Two-dimensional H₂⁺ at a bond length of 1 in an elliptical cavity, odd in z: a lower bound from the local energy, built term by term

An electron moves in the xz plane around two fixed nuclei on the z axis: A, of charge 1, at z = −0.5, and B, of charge 1, at z = 0.5. Its distances are a from A and b from B. A hard wall confines it to a + b ≤ 3. E is the lowest level that is odd in z. In atomic units, without the constant Coulomb energy between A and B,
  H = −∇²/2 + V, with V = −1/a − 1/b.
A large variational calculation gives E ≈ −1.60192 (computed). The task is to prove a lower bound without a basis set.

The configurations are |a − b| ≤ 1 ≤ a + b ≤ 3. Let c = (a² + b² − 1)/(2ab), the cosine of the angle between the directions to A and B. Also z = (a² − b²)/2. The lowest state is unique and has no nodes beyond those that its symmetry forces, so it is χ times a function of a and b that is symmetric in a and b, where χ = z. As ∇²χ = 0, ∇²(χf) = χΔf, where Δf = ∇²f + 2∇χ·∇f/χ. Then
  |∇a|² = 1, |∇b|² = 1, ∇a·∇b = c, Δa = 1/(az) + 3/a, Δb = 3/b − 1/(bz).

The local energy of φ = χ exp(−S) is
  W = Hφ/φ = V + ΔS/2 − |∇S|²/2.
For any state ψ of this form, integration by parts gives ⟨ψ|H − W|ψ⟩ = ∫|∇ψ − ψ∇φ/φ|²/2 ≥ 0, so E ≥ inf W (Barta's inequality). Here S must be finite inside the region. It may have cusps, but no kink across a line, which would add a delta function to W. W is concave in the coefficients of S, so optimizing them is a convex problem with one constraint for each configuration, and only a few constraints are active. Adding a multiple of f to S changes W at the rate Δf/2 − ∇S·∇f. It can raise the best bound by at most its coefficient times the sum of these rates, weighted by the active constraints' Lagrange multipliers. Limits are for ε → 0⁺. Where W diverges, the constraint is that its leading coefficient is not negative, and the rates are those of that coefficient. The rates use the printed coefficients. Multipliers and optimized values are only computed. The multipliers add up to 1, apart from those where W diverges, and negligible ones are left out. “Proved” means that W ≥ the bound, with its denominators cleared, was verified rigorously for all configurations by Bernstein subdivision. Proved bounds are rounded down, and the gaps and their percentages come from the bounds and E as printed.

Start with S = α(a + b) + β ln(3 − a − b), for which
  W = α/(2az) − α/(2bz) + (3α − 2)/(2a) + (3α − 2)/(2b) − β/(2az(3 − a − b)) + β/(2bz(3 − a − b)) − 3β/(2a(3 − a − b)) − 3β/(2b(3 − a − b)) − β/(3 − a − b)² − βc/(3 − a − b)² − (α − β/(3 − a − b))² − c(α − β/(3 − a − b))².
With β = −0.07 and α = 1.97, E ≥ −4.9 is proved, which leaves a gap of 3.3 to the computed E.
At the optimum, the active constraints are:
  (1) a = 1.79, b = 0.79 (on the axis, on the side of B): multiplier 1
  (2) a = 1 + ε, b = ε (at B): εW → α/2 − β/4 − 1, multiplier 12
Constraint (1) lies on a = 1 + b, where
  W = (3α − 2)/(2b) − α/(b(1 + 2b)) + α/((1 + 2b)(1 + b)) + β/(2b(1 + 2b)(1 − b)) − β/(2(1 + 2b)(1 − b²)) + (3α − 2)/(2(1 + b)) − 3β/(4b(1 − b)) − β/(2(1 − b)²) − 3β/(4(1 − b²)) − (2α − β/(1 − b))²/2.

Each new term comes from a scan of simple ones, with constants sized from the variational wave function. Every candidate in turn is added, with all the coefficients roughly optimized, and one is picked by how much of the gap it closes, with a penalty for a long Δf. The other candidates shown are sampled afterwards, favouring those that gain, but leaving out any that beat it or nearly tie. Pairs of the candidates shown are tried too, though some may be skipped. A pair is kept only if it looks clearly better than those tried that include the term picked and have no tiny coefficient. The search also tries dropping a term that it added earlier, or changing any constant in it. These tries are reported only when they are adopted.

Round 1. About 40 candidates are tried for a term γf, including these:
  f = ln(2 + a²) + ln(2 + b²), Δf = 2/(z(2 + a²)) + 8/(2 + a²) − 4a²/(2 + a²)² − 2/(z(2 + b²)) + 8/(2 + b²) − 4b²/(2 + b²)².
  f = ln(a² + b²), Δf = 4(1 + 2a² + 2b²)/(a² + b²)².
  f = (a + b)², Δf = −2a/(bz) + 2b/(az) + 16 + 6a/b + 6b/a + 4c.
  f = ln(5 − a − b), Δf = −1/(az(5 − a − b)) + 1/(bz(5 − a − b)) − 3/(a(5 − a − b)) − 3/(b(5 − a − b)) − 2(1 + c)/(5 − a − b)².
  f = (a − b)⁴, Δf = 4(5 − 6a² + 12ab − 6b²)(a − b)²/(ab).
  f = a² + b², Δf = 16.
  f = (a + b)³, Δf = −3(4 − 5a² − 10ab − 5b²)(a + b)/(ab).
With all the coefficients optimized again:
  f | rates at (1), (2) | weighted sum | best γ | bound
  ln(2 + a²) + ln(2 + b²) | −3.8, 0 | −3.8 | −0.81 | −2.4
  ln(a² + b²) | −4.6, 0 | −4.6 | −0.24 | −3.8
  (a + b)² | −27, 1 | −15 | −0.34 | −2.8
  ln(5 − a − b) | 2.2, −0.13 | 0.64 | 9.4 | −3.1
  (a − b)⁴ | −1.4, −2 | −25 | −0.079 | −3.3
  a² + b² | −14, 0 | −14 | −0.27 | −2.2
  (a + b)³ | −91, 1.5 | −73 | −0.083 | −3.1
Keep a² + b², so that S = α(a + b) + β ln(3 − a − b) + γ(a² + b²).
With γ = −0.27, β = −0.5 and α = 1.76, E ≥ −2.25 is proved, which leaves a gap of 0.65.
At the optimum, the active constraints are:
  (1) a = 1.48, b = 0.67 (on the side of B): multiplier 0.6
  (2) a = 0.9, b = 0.1 (between A and B, on the side of B): W = −1.28γ² + 50α/9 − 25β/9 + 8γ − 100/9, multiplier 0.4
Constraint (2) lies on a = 0.5 + 0.5ℓ, b = 0.5 − 0.5ℓ for some ℓ, where
  W = 8γ + (2α − β)/(ℓ(1 + ℓ)) + (6α − 3β − 4)/(2(1 + ℓ)) + (β − 2α)/(ℓ(1 − ℓ)) + (6α − 3β − 4)/(2(1 − ℓ)) − (γ(1 + ℓ) − γ(1 − ℓ))²/2.

Round 2. About 40 candidates are tried for a term δf, including these:
  f = (a + b)².
  f = ab/(5 + a + b).
  f = a²/(0.3 + a) + b²/(0.3 + b), Δf = 2/(z(0.3 + a)) + 8/(0.3 + a) − a/(z(0.3 + a)²) − 7a/(0.3 + a)² + 2a²/(0.3 + a)³ − 2/(z(0.3 + b)) + 8/(0.3 + b) + b/(z(0.3 + b)²) − 7b/(0.3 + b)² + 2b²/(0.3 + b)³.
  f = ln(0.5 + a + b), Δf = 1/(az(0.5 + a + b)) − 1/(bz(0.5 + a + b)) + 3/(a(0.5 + a + b)) + 3/(b(0.5 + a + b)) − 2(1 + c)/(0.5 + a + b)².
With all the coefficients optimized again:
  f | rates at (1), (2) | weighted sum | best δ | bound
  (a + b)² | −12, 11 | −2.8 | −0.16 | −1.90
  ab/(5 + a + b) | −0.44, 0.19 | −0.19 | −2.5 | −1.92
  a²/(0.3 + a) + b²/(0.3 + b) | −3.3, 5.6 | 0.26 | no gain (meaning under about 1% of what is left to gain)
  ln(0.5 + a + b) | −1.6, 3.7 | 0.52 | 1.3 | −1.73
Keep ln(0.5 + a + b), so that S = α(a + b) + β ln(3 − a − b) + γ(a² + b²) + δ ln(0.5 + a + b).
With δ = 1.3, γ = −0.21, β = −1 and α = 0.636, E ≥ −1.728 is proved, which leaves a gap of 0.13.
At the optimum, the active constraints are:
  (1) a = 1.27, b = 0.37 (on the side of B): multiplier 0.84
  (2) a = 0.95, b = 0.05 (between A and B, on the side of B): multiplier 0.16
  (3) a = 2 − ε, b = 1 − ε (at the wall, on the axis, on the side of B): ε²W → −β²/2 − β/2, multiplier 0.86

Round 3. About 35 candidates are tried for a term ηf, including these:
  f = ln(a² + b²).
  f = a/(2 + a) + b/(2 + b), Δf = 1/(az(2 + a)) + 3/(a(2 + a)) − 1/(z(2 + a)²) − 5/(2 + a)² + 2a/(2 + a)³ − 1/(bz(2 + b)) + 3/(b(2 + b)) + 1/(z(2 + b)²) − 5/(2 + b)² + 2b/(2 + b)³.
  f = (a + b)³.
  f = (a − b)⁶, Δf = 6(7 − 8a² + 16ab − 8b²)(a − b)⁴/(ab).
  f = ab, Δf = −a/(bz) + b/(az) + 3a/b + 3b/a + 2c.
  f = ab/(1 + ab), Δf = −(3 − 4a² + ab − 4b²)/(ab(1 + ab)³).
With all the coefficients optimized again:
  f | rates at (1), (2), (3) | weighted sum | best η | bound
  ln(a² + b²) | −2.5, 7.6, 0 | −0.88 | −0.0064 | −1.721
  a/(2 + a) + b/(2 + b) | −0.698, 3.93, 0 | 0.042 | no gain
  (a + b)³ | 2.0, 32, 0 | 6.8 | 0.018 | −1.651
  (a − b)⁶ | 2.4, 24, 0 | 5.9 | 0.00063 | −1.723
  ab | −0.60, 6.2, 0 | 0.49 | 0.27 | −1.638
  ab/(1 + ab) | −1.06, 4.93, 0 | −0.10 | no gain
Keep ab, so that S = α(a + b) + β ln(3 − a − b) + γ(a² + b²) + δ ln(0.5 + a + b) + ηab.
With η = 0.27, δ = 2.1, γ = −0.065, β = −0.934 and α = −0.134, E ≥ −1.64 is proved, which leaves a gap of 0.038.

So far, S = −0.134(a + b) − 0.934 ln(3 − a − b) − 0.065(a² + b²) + 2.1 ln(0.5 + a + b) + 0.27ab
gives E ≥ −1.64. The gap is 1.2% of the first one. Optimized, all the terms give −1.638, and leaving out one that was added earlier would give:
  without a² + b²: −1.655
  without ln(0.5 + a + b): −1.90

The search went further. Those steps are left out, as each gained little or was not proved, but they did lead to a better bound. The best one proved is E ≥ −1.633, which leaves a gap of 0.031, and comes from
  S = −0.1646(a + b) − 0.942 ln(3 − a − b) − 0.0653(a² + b²) + 2.13 ln(0.5 + a + b) + 0.28ab + 0.0016(a − b)⁴.